A one-dimensional cluster A₂B₂ with contact forces

The real line holds two bosons A of mass 2 and two bosons B of mass 1. H = Σpᵢ²/2mᵢ + Σgᵢⱼδ(xᵢ − xⱼ) over six pairs (ħ = 1), where g(AA) = −3, g(AB) = −1 and g(BB) = −1. Is A₂B₂ stable, and where is the bottom E of its spectrum?

Decimal bounds, including those on the margin of stability, are rounded outwards (lower ones down, upper ones up). Percentages come from the printed bounds.

A pair of reduced mass μ has the cusp exp(−κ|x|), with κ = −μg: κ(AA) = 3 × 1 = 3, κ(AB) = 1 × 2/3 = 2/3 and κ(BB) = 1 × 1/2 = 1/2. So A₂ is bound at −½ × 3 × 3 = −9/2, AB is bound at −½ × 2/3 × 1 = −1/3 and B₂ is bound at −½ × 1/2 × 1 = −1/4.

Hall–Post: the internal kinetic energy is the sum of the pairs' relative ones with weights (mᵢ + mⱼ)/6, and each weight divides that pair's energy. That gives E ≥ −(9/2)/(2/3) − 4 × (1/3)/(1/2) − (1/4)/(1/3) = −61/6 ≥ −10.1667.

Barta: E is at least the least Hψ/ψ of any positive ψ. The product ψ of the six cusps cancels every δ, and decays in each gap at the rate a = Σκ of the pairs spanning it. With vᵢ = −∂ᵢ ln ψ/mᵢ, the four orderings up to reflection have
ordering | a | v | Hψ/ψ = −Σ½mv² | probability
AABB | 13/3, 8/3, 11/6 | −13/6, 5/6, 5/6, 11/6 | −169/36 − 25/36 − 25/72 − 121/72 = −89/12 | 0.4309
ABAB | 13/3, 29/6, 11/6 | −13/6, −1/2, 3/2, 11/6 | −169/36 − 1/8 − 9/4 − 121/72 = −35/4 | 0.2378
ABBA | 13/3, 29/6, 13/3 | −13/6, −1/2, 1/2, 13/6 | −169/36 − 1/8 − 1/8 − 169/36 = −347/36 | 0.0503
BAAB | 11/6, 29/6, 11/6 | −11/6, −3/2, 3/2, 11/6 | −121/72 − 9/4 − 9/4 − 121/72 = −283/36 | 0.2810
The least value, in ABBA, proves E ≥ −347/36 ≥ −9.6389. The probabilities go as 1/Πa, halved for ABBA and BAAB with no separate mirror image, and averaging with their unrounded values gives E ≤ −7.9703.

The v need not be a gradient. Squaring ∂ᵢ + mᵢvᵢ proves E ≥ −max Σ½mv² whenever the separation speeds of two neighbours, before and after their exchange, add up to at least −2g: 6 for AA, 2 for AB and 2 for BB. The optimum rounds to this, with v reversed and negated in mirror images.
ordering | v | Σ½mv²
AABB | −2.24, 0.76, 0.97, 1.97 | 8.0061
ABAB | −2.07, −0.44, 1.35, 1.88 | 7.9714
ABBA | −1.97, −0.5, 0.5, 1.97 | 8.0118
BAAB | −1.87, −1.5, 1.5, 1.87 | 7.9969
In AABB, for instance, AA has 2 × 3 = 6, AB has 0.21 + 1.79 = 2 with ABAB and BB has 2 × 1 = 2. Hence E ≥ −8.0118.

For an upper bound, let the rate in a gap depend freely on the two groups that it separates: a = 4.3 for A–AB₂, 1.9 for B–A₂B, 2.8 for A₂–B₂ and 4.8 for AB–AB.
ordering | probability, rounded to sum to 1 | v | Σ½mv² | contacts Σga
AABB | 0.4215 | −2.15, 0.75, 0.9, 1.9 | 7.395 | −12.9 − 2.8 − 1.9 = −17.6
ABAB | 0.2459 | −2.15, −0.5, 1.45, 1.9 | 8.655 | −4.3 − 4.8 − 1.9 = −11
ABBA | 0.0543 | −2.15, −0.5, 0.5, 2.15 | 9.495 | −4.3 − 4.8 − 4.3 = −13.4
BAAB | 0.2783 | −1.9, −1.45, 1.45, 1.9 | 7.815 | −1.9 − 14.4 − 1.9 = −18.2
The unrounded entries give E ≤ −7.9801, and sums of 3, 8 and 24 such functions, with identical particles told apart and then symmetrized, give −7.9831, −7.9862 and −7.9870 (0.81 s).

Against E ≤ −7.9870, relative gaps are 27% for Hall–Post, 21% for Barta and 0.10% for the unrounded v, whose bound is −7.9950 (8 ms). Uncertified, the optimum's multipliers (and the trial state) give probability 0.399 (0.409) to AABB, 0.284 (0.284) to BAAB and 0.256 (0.249) to ABAB, the trial state's three likeliest orderings, while ⟨δ⟩ is 3.17 (3.16) for AA, 1.36 (1.36) for AB and 1.06 (1.05) for BB.

The same bound on the fragments gives thresholds of at least −5.7933 for B + A₂B, −19/4 for A₂ + B₂, at least −1.2223 for A + AB₂ and −2/3 for AB + AB. So A₂B₂ is stable, by at least 2.1937, or about 27% of |E|.